Ten impenetrable particles of unequal masses

Point particles of masses 3, 3, 4, 4, 3, 3, 3, 3, 3 and 4 keep that order in a hard box of length 1. H = −Σ(1/mᵢ)∂ᵢ², and ψ vanishes at every contact, so this is a billiard in a 10-simplex. Bound its ground energy E, in units of π².

Bounds are rounded outwards (lower ones down, upper ones up). Percentages come from the printed bounds.

Equal masses m are free fermions with E = 385/m, and adding mass lowers E, so 385/4 ≤ E ≤ 385/3.

Let s₀, …, s₁₀ be the gaps. Their product φ is positive, and its local energy Hφ/φ, whose minimum is a lower bound (Barta), is 2/(3s₀s₁) + 2/(3s₁s₂) + 1/(2s₂s₃) + 1/(2s₃s₄) + 2/(3s₄s₅) + 2/(3s₅s₆) + 2/(3s₆s₇) + 2/(3s₇s₈) + 2/(3s₈s₉) + 1/(2s₉s₁₀). Apply AM–GM with the weights (8, 6, 5, 5, 6, 6, 6, 6, 6, 7)/61. The resulting monomial is least at s = (8, 14, 11, 10, 11, 12, 12, 12, 12, 13, 7)/122, so π²E ≥ 8×61³/(7⁷·8⁸·10¹⁰·11²²·12⁴⁸·13¹³·14¹⁴·18³⁶·20¹⁰·24⁸·28⁷)^(1/61), or E ≥ 72.28.

Dropping the kinetic energy of every (k + 1)-th particle turns it into a wall that may stand anywhere. A block between walls costs e/length², and by Hölder the blocks together cost at least (Σ∛e)³. Unequal blocks are triangles and tetrahedra, certified by finite elements. Their e and all cube roots are rounded down.

k | frozen particles | blocks' masses and e | cost
1 | 1, 3, 5, 7, 9 | (3) 1/3; (4) 1/4; (3) 1/3; (3) 1/3; (4) 1/4 | (0.693 + 0.629 + 0.693 + 0.693 + 0.629)³ ≥ 37.15
1 | 2, 4, 6, 8, 10 | (3) 1/3; (4) 1/4; (3) 1/3; (3) 1/3; (3) 1/3 | (0.693 + 0.629 + 0.693 + 0.693 + 0.693)³ ≥ 39.33
2 | 1, 4, 7, 10 | (3, 4) 1.450; (3, 3) 5/3; (3, 3) 5/3 | (1.131 + 1.185 + 1.185)³ ≥ 42.91
2 | 2, 5, 8 | (3) 1/3; (4, 4) 5/4; (3, 3) 5/3; (3, 4) 1.450 | (0.693 + 1.077 + 1.185 + 1.131)³ ≥ 68.21
2 | 3, 6, 9 | (3, 3) 5/3; (4, 3) 1.450; (3, 3) 5/3; (4) 1/4 | (1.185 + 1.131 + 1.185 + 0.629)³ ≥ 70.44
3 | 1, 5, 9 | (3, 4, 4) 3.888; (3, 3, 3) 14/3; (4) 1/4 | (1.572 + 1.671 + 0.629)³ ≥ 58.05
3 | 2, 6, 10 | (3) 1/3; (4, 4, 3) 3.888; (3, 3, 3) 14/3 | (0.693 + 1.572 + 1.671)³ ≥ 60.97
3 | 3, 7 | (3, 3) 5/3; (4, 3, 3) 4.237; (3, 3, 4) 4.237 | (1.185 + 1.618 + 1.618)³ ≥ 86.40
3 | 4, 8 | (3, 3, 4) 4.237; (3, 3, 3) 14/3; (3, 4) 1.450 | (1.618 + 1.671 + 1.131)³ ≥ 86.35

Each particle moves in k of its k + 1 rows, so E ≥ 37.15 + 39.33 ≥ 76.48, E ≥ (42.91 + 68.21 + 70.44)/2 ≥ 90.78 and E ≥ (58.05 + 60.97 + 86.40 + 86.35)/3 ≥ 97.25. From above, try Πsᵃ, with a power a for each gap.

gap | adjacent Σ1/m | a | Σ(1/m)/(2a − 1) | mean s
s₀ | 1/3 | 5/4 | 2/9 | 3.5/43 = 0.081
s₁ | 1/3 + 1/3 = 2/3 | 3/2 | 1/3 | 4/43 = 0.093
s₂ | 1/3 + 1/4 = 7/12 | 3/2 | 7/24 | 4/43 = 0.093
s₃ | 1/4 + 1/4 = 1/2 | 3/2 | 1/4 | 4/43 = 0.093
s₄ | 1/4 + 1/3 = 7/12 | 3/2 | 7/24 | 4/43 = 0.093
s₅ | 1/3 + 1/3 = 2/3 | 3/2 | 1/3 | 4/43 = 0.093
s₆ | 1/3 + 1/3 = 2/3 | 3/2 | 1/3 | 4/43 = 0.093
s₇ | 1/3 + 1/3 = 2/3 | 3/2 | 1/3 | 4/43 = 0.093
s₈ | 1/3 + 1/3 = 2/3 | 3/2 | 1/3 | 4/43 = 0.093
s₉ | 1/3 + 1/4 = 7/12 | 3/2 | 7/24 | 4/43 = 0.093
s₁₀ | 1/4 | 5/4 | 1/6 | 3.5/43 = 0.081

With Σ(2a + 1) = 43 and the fourth column's sum, Dirichlet's integral gives π²E ≤ 42×41×(229/72)/4. A polynomial factor improves on it:

degree | terms | E ≤ | excess over 97.25 | time
0 | 1 | 138.8 | 43% | 8 ms
1 | 11 | 137.2 | 41% | 9 ms
2 | 66 | 128.1 | 32% | 20 ms
3 | 286 | 125.6 | 29% | 0.2 s

So 97.25 ≤ E ≤ 125.6, where the lower bound is that of k = 3. The last trial state has the mean gaps (0.076, 0.096, 0.092, 0.089, 0.093, 0.097, 0.098, 0.098, 0.097, 0.093, 0.071).